Contact forces on a line: energy bounds for ABCD with masses 1 : 2 : 6 : 4

Particles on a continuous line, at zero total momentum, have H = Σpᵢ²/2mᵢ − Σgᵢⱼ δ(xᵢ − xⱼ), with ħ = 1, masses m_A = 1, m_B = 2, m_C = 6 and m_D = 4, and couplings g_AB = 1, g_AC = 4, g_AD = 1, g_BC = 0, g_BD = 4 and g_CD = 0. Bound the bottom E of the spectrum of ABCD, and test its stability.

Bounds given as decimals are rounded outwards (lower ones down, upper ones up), and decimal values of ε down. Percentages come from the printed numbers.

Pairs. If the kinetic energy is shared out as Σaᵢⱼpᵢⱼ², with pᵢⱼ conjugate to xᵢ − xⱼ, each attractive pair contributes at least −g²/4a. With μ the reduced mass, the naive a = 1/(6μ) drops the pairs' overall motion, and Hall and Post's a = (mᵢ + mⱼ)/(2μΣm) does not. Their optimized version also mixes spectators' momenta into each pᵢⱼ (particles are numbered alphabetically). Percentages are gaps to the best upper bound, relative to its size.
The attractive pairs AB, AC, AD and BD get a = (1/4, 7/36, 5/24, 1/8) and E ≥ −1 − 144/7 − 6/5 − 32 = −1917/35 (172%), or a = (9/52, 49/156, 25/104, 9/52) and E ≥ −13/9 − 624/49 − 26/25 − 208/9 ≥ −38.34 (91%). With p₁₂ = (p₁ − p₂)/2 + (34/231)p₃ − (239/693)p₄, p₁₃ = (p₁ − p₃)/2 − (139/700)p₂ − (141/700)p₄, p₁₄ = (p₁ − p₄)/2 − (263/645)p₂ + (77/645)p₃ and p₂₄ = (p₂ − p₄)/2 − (24/167)p₁ − (25/167)p₃, the shares can be a = (0.1857, 0.5337, 0.1827, 0.3689), rounded down, and E ≥ −21.06 (4.7%).

Orderings. Cut space into the orderings of the particles, and split each contact's g into shares y and y′ for the two orderings that meet there. In one ordering, give the particles numbers u that step up by y from left to right. Completing the squares |∂ᵢΨ + 2mᵢuᵢΨ|², with Σmu shifted to 0, absorbs those shares and leaves the energy ε = −2[Σmu² − (Σmu)²/Σm], so E ≥ min ε. One choice is y = g/2. Another is Barta's, 2mᵢuᵢ = −∂ᵢ ln ψ for ψ = exp(−Σκᵢⱼ|xᵢ − xⱼ|) with κ = μg, and then ε is ψ's local energy. Mirror images are counted together.
Here κ = 2/3 (AB), 24/7 (AC), 4/5 (AD), 0 (BC), 16/3 (BD) and 0 (CD).
ordering | ε for y = g/2 | 2mu from ψ | its ε
ABCD | −6/13 | −514/105, −14/3, 24/7, 92/15 | −23.11
ABDC | −22 | −514/105, −14/3, 92/15, 24/7 | −23.11
ACBD | −448/13 | −514/105, 24/7, −14/3, 92/15 | −23.11
ACDB | −304/13 | −514/105, 24/7, −68/15, 6 | −24.54
ADBC | −358/13 | −514/105, −68/15, 6, 24/7 | −24.54
ADCB | −6/13 | −514/105, −68/15, 24/7, 6 | −24.54
BACD | −331/13 | −6, −374/105, 24/7, 92/15 | −21.03
BADC | −46/13 | −6, −374/105, 92/15, 24/7 | −21.03
BCAD | −466/13 | −6, −24/7, 346/105, 92/15 | −181/9
BDAC | −925/13 | −6, 68/15, −206/105, 24/7 | −14.48
CABD | −1285/13 | −24/7, 206/105, −14/3, 92/15 | −13.06
CBAD | −70/13 | −24/7, −6, 346/105, 92/15 | −181/9
Halving is limited by CABD, where u = (0, 2, 5/2, 9/2) and E ≥ −2[195/2 − 25²/13] = −1285/13 (392%). Barta's choice is limited by ACDB, and gives E ≥ −24.54 (22%).

Best shares. Maximizing min ε, with y + y′ ≥ g at each contact, is a convex problem, whose solution is rounded here. The last column compares its multipliers with the orderings' probabilities in the best one-term trial state, each rounded so that they add up to 1.
ordering | y | ε | probability
ABCD | 1.29, 1.29, 0.51 | −20.56 | 0.045 / 0.049
ABDC | 0.98, 1.95, −0.51 | −20.46 | 0.088 / 0.067
ACBD | 2.28, −1.29, 2 | −20.46 | 0.163 / 0.153
ACDB | 2.31, −0.67, 2 | −20.51 | 0.189 / 0.173
ADBC | 1.46, 2.05, −1.2 | −20.53 | 0.090 / 0.065
ADCB | 1.82, 0.67, 1.2 | −20.58 | 0.049 / 0.053
BACD | −0.29, 2.06, 0.46 | −20.54 | 0.035 / 0.035
BADC | 0.02, 2.32, −0.46 | −20.56 | 0.060 / 0.048
BCAD | 1.17, 1.94, −0.82 | −20.48 | 0.034 / 0.034
BDAC | 2.06, −1.32, 1.69 | −20.51 | 0.109 / 0.149
CABD | 1.72, −1.86, 1.94 | −20.44 | 0.087 / 0.133
CBAD | −1.17, 2.86, −0.46 | −20.49 | 0.051 / 0.041
So E ≥ −20.58, and with six decimals in y, E ≥ −20.50 (1.9%, 0.1 s).

Upper bounds. The state exp(−Σ c × gap between neighbours) is continuous if each rate c depends only on the two groups that the gap separates, and an ordering then has weight Π1/c, as does its mirror image.
Barta's ψ has c = 514/105 (A|BCD), 6 (B|ACD), 24/7 (C|ABD), 92/15 (D|ABC), 1004/105 (AB|CD), 22/15 (AC|BD) and 66/7 (AD|BC), and the weighted mean of its unrounded ε gives E ≤ −18.98. Rates (4.5, 6.3, 5.2, 7.1, 9.7, 3.1, 10) give −19.93, and a sum of six such terms gives −20.11 (7.8 s).

Result. The same method bounds the fragments, whose energies are the break-up thresholds. For the whole cluster, −20.50 ≤ E ≤ −20.11. The thresholds obey E(BD) + E(AC) ≥ −17.53, E(ABD) ≥ −12.16, E(BCD) ≥ −10.67 and E(ACD) ≥ −7.89, and the rest are no lower than the last, so ABCD is stable by at least 2.5.